Grand potential of free fermions on the floret pentagonal lattice with two types of bond at T = 1

The infinite floret pentagonal lattice has sites A to I in each cell (r₁,r₂). With a bare letter meaning cell 0, the bonds of type 1 are the translates of A–B, A–D, A–I(0,−1), B–H(1,−1), C–F(−1,0), C–H(0,−1), D–H, E–F, E–H, F–G, G–H(1,0) and H–I; those of type 2 are the translates of B–E, C–D and G–I. Spinless fermions hop with the one-particle matrix h, whose elements are −3 on type 1 and −1 on type 2, with site energies 1 on A, F and −1 on B, C, D, E, G, H, I measured from the chemical potential. With Boltzmann's constant 1, bound W = −5/18 − T ln 2 − Ω, where Ω is the grand potential per site.

Bounds are rounded outwards (lower ones down, upper ones up), and the gaps between them come from the printed numbers.

Over h's eigenvalues ε, Ω = ⟨ε⟩/2 − T⟨ln 2cosh(ε/2T)⟩. So W is the mean of g(x) = ln cosh((1/2)√x) over the spectrum of x = h². As a sum of T ln(1 + x/ν²) over Matsubara frequencies ν, g has derivatives of alternating sign. The absolute entries of h map the site weights (1, 1, 1, 1, 1, 1, 1, 2, 1) to (10, 11, 11, 11, 11, 10, 11, 20, 11), at most 11 times as much, so x ≤ 121.

Summing the squares in a row of hᵏ gives the diagonal of h²ᵏ.
At A and F, h²: 3×3² + 1² = 28; h⁴: 28² + 3×9² + 3×3² = 1054; h⁶: 3×114² + 3×30² + 28² + 12×27² + 3×18² + 3×9² = 52435.
At B, C, D, E, G and I, h²: 2×3² + 2×1² = 20; h⁴: 20² + 7×9² + 6² + 2×3² + 2² = 1025; h⁶: 201² + 114² + 2×40² + 3×36² + 30² + 8×27² + 2×18² + 10×9² = 68675.
At H, h²: 6×3² + 1² = 55; h⁴: 55² + 6×9² + 6×6² + 6×3² = 3781; h⁶: 6×201² + 163² + 6×36² + 6×27² + 6×18² + 6×9² = 283555.

For k = 0, 1, …, the moments mₖ = ⟨xᵏ⟩ begin 1, 77/3, 4013/3, 266825/3, 20238989/3, 1654845767/3, 141707576513/3. The means of (121 − x)xᵏ begin 286/3, 1768, 72916, 4015612, 264690634, 19509587098.

A Gauss, Radau or Lobatto rule replaces the spectrum by a few weighted nodes with the same moments up to order K, fixing none, one or both ends of x's range as nodes. The others are the roots of a polynomial that is orthogonal under the weight which vanishes at those ends. The rule integrates a Hermite interpolant of g, whose remainder has one sign, so rules with a node at 0 give lower bounds and the others upper bounds.
K = 1: Lobatto gives (26/33) g(0) + (7/33) g(121), so W ≥ 1.019.
   Gauss gives g(77/3), so W ≤ 1.847.
K = 2: Radau gives 0.5075 g(0) + 0.4925 g(4013/77), so W ≥ 1.436.
   Radau gives 0.9305 g(204/11) + (235/3381) g(121) ≈ 1.3711 + 0.3341, so W ≤ 1.706.
K = 3: Lobatto gives 0.4336 g(0) + 0.5375 g(41.24) + 0.02892 g(121) ≈ 0 + 1.354 + 0.139, so W ≥ 1.493.
   Gauss, from the roots of 3055x² − 245737x + 2220678, gives 0.74381 g(10.375) + 0.2562 g(70.06) ≈ 0.7115 + 0.8947, so W ≤ 1.607.
K = 4: Radau, from the roots of 123371x² − 13545373x + 278430062, gives 0.3441 g(0) + 0.51595 g(27.39) + 0.13999 g(82.41) ≈ 0 + 0.995 + 0.538, so W ≥ 1.533.
   Radau, from the roots of x² − 66.372x + 466.05, gives 0.6667 g(7.982) + 0.3191 g(58.39) + 0.014155 g(121) ≈ 0.5181 + 0.9981 + 0.0680, so W ≤ 1.585.

Gaps are relative to the last row's midpoint, W ≈ 1.55, and some odd K are skipped.
K | W ≥ | W ≤ | gap/W
5 | 1.540 | 1.563 | 1.5%
6 | 1.546 | 1.558 | 0.77%
7 | 1.5482 | 1.5534 | 0.34%
8 | 1.5503 | 1.5528 | 0.16%
10 | 1.55147 | 1.55202 | 0.035%
12 | 1.55164 | 1.55179 | 0.0097%
14 | 1.551695 | 1.551733 | 0.0025%
16 | 1.5517043 | 1.5517140 | 0.00063%
18 | 1.5517070 | 1.5517096 | 0.00017%
19 | 1.5517074 | 1.5517088 | 9.0×10⁻⁵%
These rules and 20 exact moments took 0.5 s. The high-temperature series begins with about 3.208 − 6.967 + 30.88 − 177.8 ≈ −150.7, with growing terms. At K = 8, knowing only x ≤ 242 gives W ≤ 1.5531, and having no ceiling W ≤ 1.5534, which multiply the gap by 1.1 and 1.2.

Now reverse the hopping's sign on the B–H(1,−1) bonds.
The moments become 1, 77/3, 4013/3, 262937/3, 19281677/3, 1499403527/3, …, first differing at m₃. With the same K for both models, it takes K = 8 to prove that this raises Ω, by W ≤ 1.5501 against the old bound, W ≥ 1.5503.